Closed-walk bounds for the Γ-matrix Kitaev model on a partly triangle-decorated martini lattice, K = (1, 2, 3)

Spins 3/2, each with five anticommuting Hermitian matrices Γ that square to 1, sit on the infinite martini lattice with an extra site joined to both ends of each bond of one kind. Its 2D cell has seven sites (A1 to A3, B, C1 to C3), and B(0,−1) is B shifted by (0,−1) cells. Each cell's twelve bonds form three symmetry classes:
class 1, K₁ = 1: A1–A2, A1–A3, A2–A3 (original bonds, making triangles)
class 2, K₂ = 2: A1–C1, A1–C2, A2–C1, A2–C3, A3–C2, A3–C3 (making hexagons)
class 3, K₃ = 3: A1–B(0,−1), A2–B, A3–B(−1,0) (original bonds, making three-arm stars)
A site uses a different Γ for each of its bonds in H = Σ K ΓᵢΓⱼ. Bound the ground-state energy per site, e, without assuming a flux sector.

Bounds are rounded outwards (lower ones down, upper ones up), and any percentage after “over” down. Gaps come from the printed bounds.

Kitaev's mapping turns H into free Majorana fermions with conserved bond signs uᵢⱼ = −uⱼᵢ = ±1. For the best signs, e = −⟨|ε|⟩/2, averaged over the eigenvalues ε of Mᵢⱼ = iKuᵢⱼ. Row sums show |ε| ≤ 9. The moments μₙ = ⟨εⁿ⟩ count closed walks, and odd loops cancel against their reverses. Let w₁, w₂ be the mean product of iu around these loops, from −1 (π flux) to 1:
w₁: A1–A2–A3–C2, three squares a cell
w₂: A1–C1–A2–C3–A3–C2, one hexagon a cell
With ΣK² = 19 at A1, 27 at B and 8 at C1,
  μ₂ = 108/7
  μ₄ = 3324/7 + (96/7)w₁
  μ₆ = 121782/7 + (7776/7)w₁ + (768/7)w₂
  μ₈ = 4779804/7 + (486144/7)w₁ + (55296/7)w₂ + (1536/7)v
where −1 ≤ v ≤ 1 averages the three further loops a cell that 8 steps can trace.

Per cell, M maps the amplitudes of four B and C sites onto only three A sites, so 1/7 of the modes are zero in every sector. Leaving those out makes μ₀ = 6/7. Cauchy–Schwarz gives e ≥ −√(μ₀μ₂)/2 ≥ −1.8183. An even polynomial that touches t = |ε| from above at 3 and 6 uses more:
  32076 + 6075t² − 108t⁴ + t⁶ − 26244t = (t − 3)²(t − 6)²(99 + 18t + t²) ≥ 0.
Averaging gives 26244⟨|ε|⟩ ≤ 611346/7 − (2592/7)w₁ + (768/7)w₂, which is at most 614706/7, at w₁ = −1 and w₂ = 1. So e ≥ −102451/61236 > −1.6731.

For a trial sector, take u = 1 along each bond as listed, but −1 on A1–A3, A1(0,1)–A3(0,1) and A2(0,1)–B(0,1), repeated by (1,0) and (1,−2). Then w₁ = −1 and w₂ = 1, and this sector has μ₄ = 3228/7 and μ₆ = 114774/7. Hölder's inequality gives e ≤ −√(μ₂³/μ₄)/2 ≤ −1.4110, and polynomials under |ε| of degree 8, 12, 16 and 60 give −1.5838, −1.6161, −1.6372 and −1.6476. An uncertified band sum is −1.6476.

Any even polynomial above |ε| on [0, 9] bounds e from below once every loop is given its worst flux. A linear program picks one of each degree, and Sturm's theorem checks it. The last two columns describe the uncertified optimum, and like the gap they use the loop relations.
degree | loop types | e ≥ | with loop relations | relative gap to −1.6476 | touches at t | w₁, w₂
2 | 0 | −1.8183 | −1.8183 | 10% | 4.2 | –
4 | 1 | −1.7513 | −1.7513 | 6.3% | 3.8, 9.0 | −1
6 | 2 | −1.6704 | −1.6704 | 1.4% | 2.6, 6.1 | −1, 1
8 | 3 | −1.6662 | −1.6661 | 1.1% | 2.5, 6.0, 9.0 | −1, 1
10 | 5 | −1.6554 | −1.6545 | 0.42% | 2.1, 4.3, 6.3 | −1, 1
12 | 20 | −1.6546 | −1.6530 | 0.33% | 2.0, 4.1, 6.3, 9.0 | −1, 1
14 | 38 | −1.6522 | −1.6492 | 0.097% | 1.7, 3.5, 5.7, 6.5 | −1, 1
16 | 99 | −1.6522 | −1.6490 | 0.085% | 1.7, 3.5, 5.6, 6.4, 9.0 | −1, 1
The 3209 loop relations at degree 16 are among the linear inequalities that follow when two loops' signs fix that of a third.

The best lower bound is the table's entry for degree 16 with loop relations, from a separate polynomial that isn't printed. So −1.6490 ≤ e ≤ −1.6476. At degree 16 with the loop relations, w₁ ≥ −0.69 would force e ≥ −1.6474, so over 84% of those squares have π flux; and w₂ ≤ 0.87 would force e ≥ −1.6474, so over 93% of those hexagons have zero flux.